A moment bootstrap for the Hubbard model on the NbO net at n = 1/2

Spin-½ electrons move on an infinite three-dimensional lattice with sites A, B and C in each cell. Each cell's bonds, with the far end's cell offset in brackets, are B–A(1,0,0), C–A(1,0,0), A–B(0,1,0), C–B(0,1,0), A–C(0,0,1), B–C(0,0,1). Each site has four bonds.

  H = −Σ_bonds t T_ij + Σ_sites U d_i,

with T_ij = Σ_σ (c†_iσ c_jσ + h.c.), n_i = n_i↑ + n_i↓ and d_i = n_i↑ n_i↓. Here t = 1 and U = 3. There are n = 1/2 electrons per site, or 3/2 per cell, and e is the ground-state energy per site. Which families of operators raise the lower bound on e most?

Bounds on e are rounded outwards (lower ones down, upper ones up), and a tiny safety margin can shift even round values. Gaps and percentages come from the rounded bounds.

For any operators O_a, the matrix ⟨O_a† O_b⟩ is positive semidefinite. The expectation values (moments) of a ground state averaged over the symmetries of H obey this. So the least energy of all symmetric moments that do, and that have the given density, is a lower bound, which a sum of squares certifies. Sites are named by position, so B100 is site B of cell (1,0,0). The equation of motion
  [c↑(A100), H] = −[c↑(B000) + c↑(C000) + c↑(C101) + c↑(B110)] + 3 n↓(A100) c↑(A100)
suggests which O to try.

Positive density matrices on single bonds, kept throughout, give e ≥ −2.0001. At that optimum the amplitudes g = ⟨c†_i↑ c_j↑⟩ around a site have Σg² = 4 × 0.250² ≈ 0.250, above Pauli's limit ⟨n↑⟩(1 − ⟨n↑⟩) = 0.250 × 0.750 ≈ 0.188. Operators are taken from windows: those of radius 0 to 2, counted in bonds, around the sites A000 B000 C001 B011 hold 4, 14 and 40 sites. Taking as O every c_i and c†_i in the largest window gives −1.3408. That optimum has Σg² = 4 × 0.1676² ≈ 0.112. The site is empty, spin up, spin down or doubly occupied with probabilities 0.500, 0.250, 0.250 and 0, for which Cauchy–Schwarz allows 0.250(√0.500 + √0)² ≈ 0.125. Adding b_iσ = (2n_i,−σ − 1)c_iσ gives −1.2421. With windows of radius 0, 1 and 2 this bound is −1.8475, −1.2890 and −1.2421.

Upper bounds come from trial states. Uncorrelated sites, filled at random so as to minimize just the on-site terms, have energy 0. A Hartree–Fock state (local spins up to 0.03, a net spin of 0.03 per site) gives e ≤ −1.0758. Separate rods holding 13/18 of the bonds, in matrix-product states of bond dimension 50, give e ≤ −0.8929. A gap is the distance from a lower bound to −1.0758, relative to the energy 1.0758 gained over the uncorrelated sites.

Each round now tries every remaining family and keeps the best. One-site operators fill the window of radius 2, and the others that of radius 1, which has 13 bonds. Here a pair i, j is a bond; a triple i, j, k is any three connected sites; l is two bonds from i; ñ_i = n_i − 1; S is the spin. Adjoints and all spin components are included. The 4-site ρ is the density matrix of the sites A000 B000 C001 B011. A ground state also has ⟨[H, O]⟩ = 0, which is tried for number-conserving O of low degree whose equation needs no new moments. Trials above a size limit were skipped. Each entry is the rise of the rounded lower bound, in percent of the distance 0.1663 from −1.2421 to the upper bound, and 0 stands for anything under 0.05.
family | new moments at first | round 1 | round 2 | round 3 | round 4 | round 5 | round 6
{n_i, n_i², S_i, c†_i c_j} | 239 | 0 | 0 | 0.1 | 0.1 | 0.1 | 0.1
{c_i c_i, c_i c_j} | 78 | 0 | 0 | 0 | 0 | 0 | 0
ñ_i c_j | 143 | 8.4 | 0.8 | kept | kept | kept | kept
S_i c_j | 178 | 14.6 | kept | kept | kept | kept | kept
c†_i c_j c_j | 143 | 1.0 | 0.2 | 0.7 | kept | kept | kept
ñ_i ñ_j | 15 | 0 | 0 | 0 | 0 | 0 | 0
S_i b_j | 178 | 6.7 | 0.2 | 0.2 | 0.1 | 0.1 | kept
ñ_i b_j | 143 | 3.9 | 0 | 0.1 | 0 | 0 | 0.1
ñ_i ñ_j c_k | 762 | 0 | 0 | 0 | not tried | not tried | not tried
S_i c_l | 507 | 0.2 | 0.8 | 0.6 | not tried | not tried | not tried
S_i S_l | 129 | 0 | 0 | 0 | 0 | 0 | 0
4-site ρ | 464 | 0.5 | 0.1 | 0.1 | 0.1 | 0.1 | 0.2
⟨[H, O]⟩ = 0 | 0 | 0.1 | 0 | 0.1 | 0.4 | kept | kept
Once S_i c_j is in, the gain from S_i c_l grows from 0.2% to 0.8%. Once ñ_i c_j is in, the gain from c†_i c_j c_j grows from 0.2% to 0.7%. Most of what ñ_i c_j offered in round 1 is also supplied by S_i c_j. Most of what S_i b_j offered in round 1 is also supplied by S_i c_j.

In the ladder each row adds to those above it. The last columns are some uncertified means at one optimum. Sums and limits use their unrounded values.
added | moments | largest matrix | seconds for this solve alone | lower bound | gap | d_i | T_ij | S_i·S_j | Σg² | its Cauchy–Schwarz limit
bonds only | 10 | 4 | <0.1 | −2.0001 | 86% | 0.000 | 1.000 | 0.000 | 0.250 | 0.125
c_i | 37 | 40 | <0.1 | −1.3408 | 25% | 0.000 | 0.670 | −0.031 | 0.112 | 0.125
b_i | 97 | 80 | 0.2 | −1.2421 | 15% | 0.014 | 0.642 | −0.137 | 0.103 | 0.165
S_i c_j | 275 | 106 | 0.5 | −1.2178 | 13% | 0.026 | 0.648 | −0.048 | 0.105 | 0.176
ñ_i c_j | 472 | 132 | 1 | −1.2165 | 13% | 0.027 | 0.648 | −0.046 | 0.105 | 0.176
c†_i c_j c_j | 723 | 158 | 3 | −1.2154 | 13% | 0.027 | 0.648 | −0.045 | 0.105 | 0.177
⟨[H, O]⟩ = 0 | 723 | 158 | 3 | −1.2147 | 13% | 0.028 | 0.650 | −0.045 | 0.105 | 0.178
S_i b_j | 1115 | 184 | 7 | −1.2145 | 13% | 0.028 | 0.650 | −0.045 | 0.106 | 0.178
4-site ρ | 1517 | 184 | 10 | −1.2142 | 13% | 0.028 | 0.650 | −0.044 | 0.105 | 0.178

From the bound −1.2142 after round 6, leaving out c_i costs 0.1689; b_i costs 0.0136; S_i c_j costs 0.0087; c†_i c_j c_j costs 0.0018; ñ_i c_j costs 0.0015; ⟨[H, O]⟩ = 0 costs 0.0008; S_i b_j costs 0.0003; 4-site ρ costs 0.0003.

The gap 0.1384 of the best bound splits among the terms of H by the difference of their uncertified means:
term | coefficient per site | mean in the bound | in the best trial state | part of the gap
d_i | 3 | 0.0283 | 0.0614 | 0.099
T_ij | −2 | 0.6496 | 0.6300 | 0.039

Result: −1.2142 ≤ e ≤ −1.0758, a gap of 13%.